Classical spins with compass terms on the checkerboard lattice, with J₁, J₂ and K₂

The infinite checkerboard lattice consists of the integer points (x, y) with x + y odd, with metric R² = x² + y². Only symmetries that also keep the grid of points with x and y both even count. Each site has a classical unit vector S in three dimensions, and each pair of class 1 has the energy J₁ S·S′ and each pair of class 2 has the energy J₂ S·S′ + K₂(n·S)(n·S′). For the separation (x, y) from S to S′, n is the shortest integer vector along (x, y, 0).

class | R² | example | pairs per site
1 | 2 | (1,0) to (0,1) | 2
2 | 4 | (−1,0) to (1,0) | 1

Bound the ground-state energy per site, E₀, for (J₁, J₂, K₂) = (−3, 2, 2), (−6, 2, 1), (1, 2, −2) and (2, 3, 2).

Lower bounds given as decimals are rounded down. Gaps come from the printed bounds.

The Luttinger–Tisza method relaxes |S| = 1 on every site to ⟨|S|²⟩ = 1 on average. The energy is then a quadratic form in Fourier modes, so E₀ ≥ min λ(k), where λ is the lowest eigenvalue of Λ = ½ Σ M e^(ik·r), summed over the separations r from one sublattice to another, with M the matrix of a bond S·MS′. Here k·r = ux + vy, and the sublattices are those of (0,1) and (1,0). The nonzero upper entries are
Λ(1x,1x) = Λ(1z,1z) = J₂ cos 2v
Λ(1x,2x) = Λ(1y,2y) = Λ(1z,2z) = 2J₁ cos u cos v
Λ(1y,1y) = J₂ cos 2v + K₂ cos 2v
Λ(2x,2x) = J₂ cos 2u + K₂ cos 2u
Λ(2y,2y) = Λ(2z,2z) = J₂ cos 2u

Symmetric points of the zone, with some exact eigenvalues, are:
k₁ = (0°, 0°): J₂ − 2J₁, 2J₁ + J₂, and four more
k₂ = (90°, 0°): −J₂ − K₂, −J₂ (×2), J₂ (×2), J₂ + K₂
k₃ = (90°, 90°): −J₂ − K₂ (×2), −J₂ (×4)

For (−3, 2, 2), the largest singular value of M is 3 in class 1 and 4 in class 2, so term by term E₀ ≥ −2·3 − 4 = −10.
In floating point, λ = −4, −4, −4 at the symmetric points. The least found is −4, at k₁, k₂ and k₃. A grid of N steps along each reciprocal period misses at most B(2π/N)²/8, where B sums bounds on Λ's second derivatives in those phases. With B = 11, the grids N = 8, 64, 8192 (refined only where needed, in interval arithmetic) each have the least λ = −4, and so prove E₀ ≥ −4.85, −4.014, −4.0001, in 9 s.
Parallel spins along (0,0,−1) have energies per site, coupling by coupling, of (−6, 2, 0) and E = −4. So −4.0001 ≤ E₀ ≤ −4. Relative to the size of the upper bound, the gaps were 150% (terms) and 0.0025% (Luttinger–Tisza, all from the grid and rounding).

For (−6, 2, 1), the largest singular value of M is 6 in class 1 and 3 in class 2, so term by term E₀ ≥ −2·6 − 3 = −15.
Here λ = −10, −3, −3 at the symmetric points. The least found is −10, at k₁. With B = 12, the grids N = 8, 64, 8192 each have the least λ = −10, and so prove E₀ ≥ −10.93, −10.015, −10.0001.
Parallel spins along (0,0,−1) have energies (−12, 2, 0) and E = −10. So −10.0001 ≤ E₀ ≤ −10. The gaps were 50% (terms) and 0.0010% (Luttinger–Tisza, all from the grid and rounding).

For (1, 2, −2), the largest singular value of M is 1 in class 1 and 2 in class 2, so term by term E₀ ≥ −2·1 − 2 = −4.
Here λ = −1.2361, −2, −2 at the symmetric points. The least found is −2, at k₂ and k₃. With B = 5, the grids N = 8, 64, 8192 each have the least λ = −2, and so prove E₀ ≥ −2.39, −2.0061, −2.0001, in 8 s.
Coplanar spins with periods (2,2), (2,−2), pointing along [0,−1,0] at (1,0); [1,0,0] at (0,1); [0,1,0] at (3,0); [−1,0,0] at (2,1), have energies (0, −2, 0) and E = −2. So −2.0001 ≤ E₀ ≤ −2. The gaps were 100% (terms) and 0.0050% (Luttinger–Tisza, all from the grid and rounding).

For (2, 3, 2), the largest singular value of M is 2 in class 1 and 5 in class 2, so term by term E₀ ≥ −2·2 − 5 = −9.
Here λ = −1, −5, −5 at the symmetric points. The least found is −5, at k₂ and k₃. With B = 12, the grids N = 8, 64, 8192 each have the least λ = −5, and so prove E₀ ≥ −5.93, −5.015, −5.0001, in 6 s.
Coplanar spins with periods (2,2), (2,−2), pointing along [1,0,0] at (1,0); [0,1,0] at (0,1); [−1,0,0] at (3,0); [0,−1,0] at (2,1), have energies (0, −3, −2) and E = −5. So −5.0001 ≤ E₀ ≤ −5. The gaps were 80% (terms) and 0.0020% (Luttinger–Tisza, all from the grid and rounding).